Weighted cluster bounds for the infinite-U Hubbard model on the honeycomb lattice at n = 5/6

Spin-½ electrons move on an infinite two-dimensional lattice with sites A and B in each cell, and the operators c are projected so that no site is doubly occupied. Each cell's bonds, with the far end's cell offset in brackets, are A–B, B–A(1,0), B–A(0,1). Each site has three bonds.

  H = −Σ_bonds t T_ij,

with T_ij = Σ_σ (c†_iσ c_jσ + h.c.) and n_i = n_i↑ + n_i↓. Here t = 1. There are n = 5/6 electrons per site, or 5/3 per cell, and e is the ground-state energy per site. How well do clusters of 2 to 10 sites bound e from below?

Bounds are rounded outwards (lower ones down, upper ones up), and a tiny safety margin can shift even round values. Unless stated otherwise, gaps and percentages come from the printed numbers.

Single bonds. First write H as a sum of two-site operators h.
  3 per cell: h = −T_12. With N = 0 to 2 electrons the lowest levels are 0, −1 and 0.
A bond holds N = 5/3 on average, and the cheapest mixture has N = 1 and 2, with weights 1/3 and 2/3, so e ≥ 3/2 × [1/3 × (−1) + 2/3 × (0)] = −0.5000.

Upper bounds come from trial states. Uncorrelated sites, filled at random, have energy 0. A Fermi sea with one fixed spin direction on each site (a net spin of 0.42 per site) gives e ≤ −0.4060. Separate strips holding 11/12 of the bonds, in matrix-product states of bond dimension 50, give e ≤ −0.3868. A gap is the distance from a lower bound to −0.4060, relative to the energy 0.4060 gained over the uncorrelated sites.

Anderson's clusters. Averaging a ground state over the lattice's symmetries keeps its energy and gives equivalent terms equal means. All sites are equivalent. So if a cluster operator h has the same total coefficient, for each type of term, as one cell of H − μ Σ n_i, then 2e − (5/3)μ = ⟨h⟩, which is at least the lowest level λ of h over all sectors of particle number and Sᶻ. Each bound has its own best μ, and a cluster's means refer to a mixture of the lowest states of h with the right density. The table gives the lower bound on e when each total is shared equally, and when the shares are optimized. Sites are named by position, so B10 is site B of cell (1,0).
row | sites | shape | bonds | largest sector | equal weights | optimized | gap | seconds
(a) | A00 B00 A01 | path | 2 | 6 | −0.5304 | −0.5001 | 23% | <0.1
(b) | A00 B00 A01 A10 | star | 3 | 12 | −0.5774 | −0.5001 | 23% | <0.1
(c) | A01 B01 A10 B10 A11 | path | 4 | 30 | −0.5413 | −0.5001 | 23% | <0.1
(d) | A00 B00 A01 B01 A10 | tree | 4 | 30 | −0.5775 | −0.5001 | 23% | <0.1
(e) | B00 A01 B01 A10 B10 A11 | 6-ring | 6 | 90 | −0.5001 | −0.5001 | 23% | <0.1
(f) | A01 B01 A02 B10 A11 B11 | tree | 5 | 90 | −0.6001 | −0.5001 | 23% | 0.1
(g) | A00 B00 A01 B01 A10 B10 A11 | 6-ring, one dangling site | 7 | 210 | −0.5063 | −0.4840 | 19% | 0.4
(h) | A01 B01 A02 B02 B10 A11 B11 | tree | 6 | 210 | −0.5653 | −0.4857 | 20% | 0.7
(i) | A01 B01 A02 B02 B10 A11 B11 A12 | 6-ring, two dangling sites | 8 | 560 | −0.5140 | −0.4746 | 17% | 0.7
(j) | A01 B01 A02 A10 B10 A11 B11 A20 | tree | 7 | 560 | −0.5610 | −0.4775 | 18% | 0.7
(k) | A01 B01 A02 B02 B10 A11 B11 A12 A21 | 6-ring, three dangling sites | 9 | 1680 | −0.5217 | −0.4687 | 15% | 2
(l) | B00 A01 B01 A02 B02 A10 B10 A11 B11 A12 | two 6-rings | 11 | 4200 | −0.4768 | −0.4655 | 15% | 3
(m) | A01 B01 A02 B02 B10 A11 B11 A12 B12 A21 | 6-ring, four dangling sites | 10 | 4200 | −0.5305 | −0.4650 | 15% | 8
With equal weights (b), (c), (d), (f), (g), (h), (i), (j), (k) and (m) each lose to some smaller cluster. Optimized, (i) with 8 sites beats every equal-weight row. At equal size, optimized (m) beats (l) despite having fewer bonds.

Number the sites as listed, from 1. Row (k) has bonds 12 23 26 34 48 56 67 78 79. In its certificate, at μ = 2.39, h is the sum over rows of the coefficient times the average of the operators.
operators | equal share | mean at equal shares (uncertified) | optimized coefficient, rounded
T_ij, total −3:
  T_12, T_79 | 2/9 | 0.25 | −0.41
  T_23, T_78 | 2/9 | 0.40 | −0.73
  T_26, T_67 | 2/9 | 0.47 | −1.1
  T_34, T_48 | 2/9 | 0.32 | −0.53
  T_56 | 1/9 | 0.25 | −0.23
n_i, total −4.78:
  n_1, n_9 | 2/9 | 0.94 | −0.25
  n_2, n_7 | 2/9 | 0.74 | −1.85
  n_3, n_8 | 2/9 | 0.82 | −1.01
  n_4 | 1/9 | 0.84 | −0.43
  n_5 | 1/9 | 0.94 | −0.14
  n_6 | 1/9 | 0.73 | −1.1
With 0, 1, 2, … electrons the lowest levels are about 0.00, −1.87, −3.09, −3.92, −4.44, −4.70, −4.84, −4.920, −4.921, −4.78. The proved minimum gives e ≥ [−4.9210 + 2.39 × 5/3]/2 ≥ −0.4689. A separate certificate, not shown, has less rounded coefficients, and its own minimum over all particle numbers gives −0.4687. Equal weights let ⟨T_26⟩ exceed ⟨T_56⟩ by 0.22, and the optimum brings both to about 0.31.

Reweighting (k) gains 0.0530, or 46% of its gap at equal weights. By the unrounded bounds of separate runs, reweighting only n_i gives 93% of that gain and only T_ij gives 56%.

Result: −0.4650 ≤ e ≤ −0.4060, a gap of 15%. The lower bound comes from row (m), by a separate certificate that is not shown.